Stability against breakup of charges (−1, +5, −2, −2) of masses (3, 1.5, 1.5, 1)

Four point charges move in continuous three-dimensional space, with H = Σ pᵢ²/2mᵢ + Σᵢ<ⱼ qᵢqⱼ/rᵢⱼ and ħ = 1. Particles 1 to 4 have charges −1, +5, −2, −2 and masses 3, 1.5, 1.5, 1. E is the bottom of the spectrum, at zero total momentum. Labels such as 12 name groups of particles. Is there a bound state, and by how much?

All bounds are rounded outwards (lower ones down, upper ones up). Percentages come from the printed numbers and, except the first trial function's, are rounded down.

By the HVZ theorem the continuum starts at the lowest breakup into two fragments. A trial energy proves binding only against lower bounds on those. A fragment with no attraction counts as 0, and a pair with attraction −g/r and ν = 1/mᵢ + 1/mⱼ has −g²/(2ν). Triples are bounded below by a verified local energy (Barta) or by their pairs. Upper bounds come from Gaussians or from their own breakups. Rounded outwards:
12: g = 5, ν = 1, energy −12.5
23: g = 10, ν = 4/3, energy −37.5
24: g = 10, ν = 5/3, energy −30
123: [−44.704, −44.615], at least 18% below its pair 23
124: [−37.255, −37.185], at least 23% below its pair 24
234: [−53.494, −53.308], at least 42% below its pair 23

The breakups are:
fragments | their charges | energy
234 + 1 | +1, −1 | [−53.494, −53.308]
123 + 4 | +2, −2 | [−44.704, −44.615]
14 + 23 | −3, +3 | −37.5
124 + 3 | +2, −2 | [−37.255, −37.185]
13 + 24 | −3, +3 | −30
12 + 34 | +4, −4 | −12.5
134 + 2 | −5, +5 | 0
The lowest is 234 + 1. If the lowest breakup has oppositely charged fragments, their 1/r tail binds them. Here every breakup is of that type. So the system is bound whatever a trial function gives.

A first trial function is exp(−Σ aᵢⱼrᵢⱼ²), with a₁₂ = 0.51, a₂₃ = 14, a₂₄ = 5.9 and the rest zero. Its kinetic energy is (3/2)Σaν ≈ (3/2)(0.51 × 1 + 14 × 4/3 + 5.9 × 5/3) ≈ 43.5. Each ⟨1/r⟩ is √(8/(πΩ)), where Ω is the pair's resistance in a network of conductances aᵢⱼ: Ω₁₂ = 1.961, Ω₁₃ = 2.032, Ω₁₄ = 2.130, Ω₂₃ = 0.07143, Ω₂₄ = 0.1695, Ω₃₄ = 0.2409. The potential energy is −5 × 1.140 + 2 × 1.119 + 2 × 1.093 − 10 × 5.971 − 10 × 3.876 + 4 × 3.251 ≈ −86.7. The total, about −43.2, is 19% short of −53.494.

Sums of such Gaussians, with every aᵢⱼ locally optimized as a random search adds terms, under a growing cap on their widths, give in ball arithmetic the upper bounds U. Margins are relative, and rounded down.
Gaussians | U | margin below −53.494 | below −53.308 (no proof) | seconds
1 | −44.4 | −17.1% | −16.8% | 0.02
3 | −52.0 | −2.80% | −2.46% | 0.08
8 | −54.3 | 1.50% | 1.86% | 0.3
20 | −55.083 | 2.97% | 3.32% | 1
60 | −55.301 | 3.37% | 3.73% | 2.7
200 | −55.319 | 3.41% | 3.77% | 10

U first passes −53.494 with eight Gaussians. The system is bound, by at least 1.82. A separate splitting of H into triples gives E ≥ −56.31, so the binding energy is at most 3.01.

In the last trial state (⟨1/r⟩ is rounded so as to raise the energy, and ⟨r⟩ is uncertified):
pairs | qᵢqⱼ | ⟨1/r⟩ | ⟨r⟩ | ⟨r⟩ of the pair alone
12 | −5 | 3.5438 | 0.455 | 0.300
13 | +2 | 2.9230 | 0.490 | –
14 | +2 | 2.4917 | 0.553 | –
23 | −10 | 6.9212 | 0.222 | 0.200
24 | −10 | 4.8539 | 0.323 | 0.250
34 | +4 | 3.5007 | 0.386 | –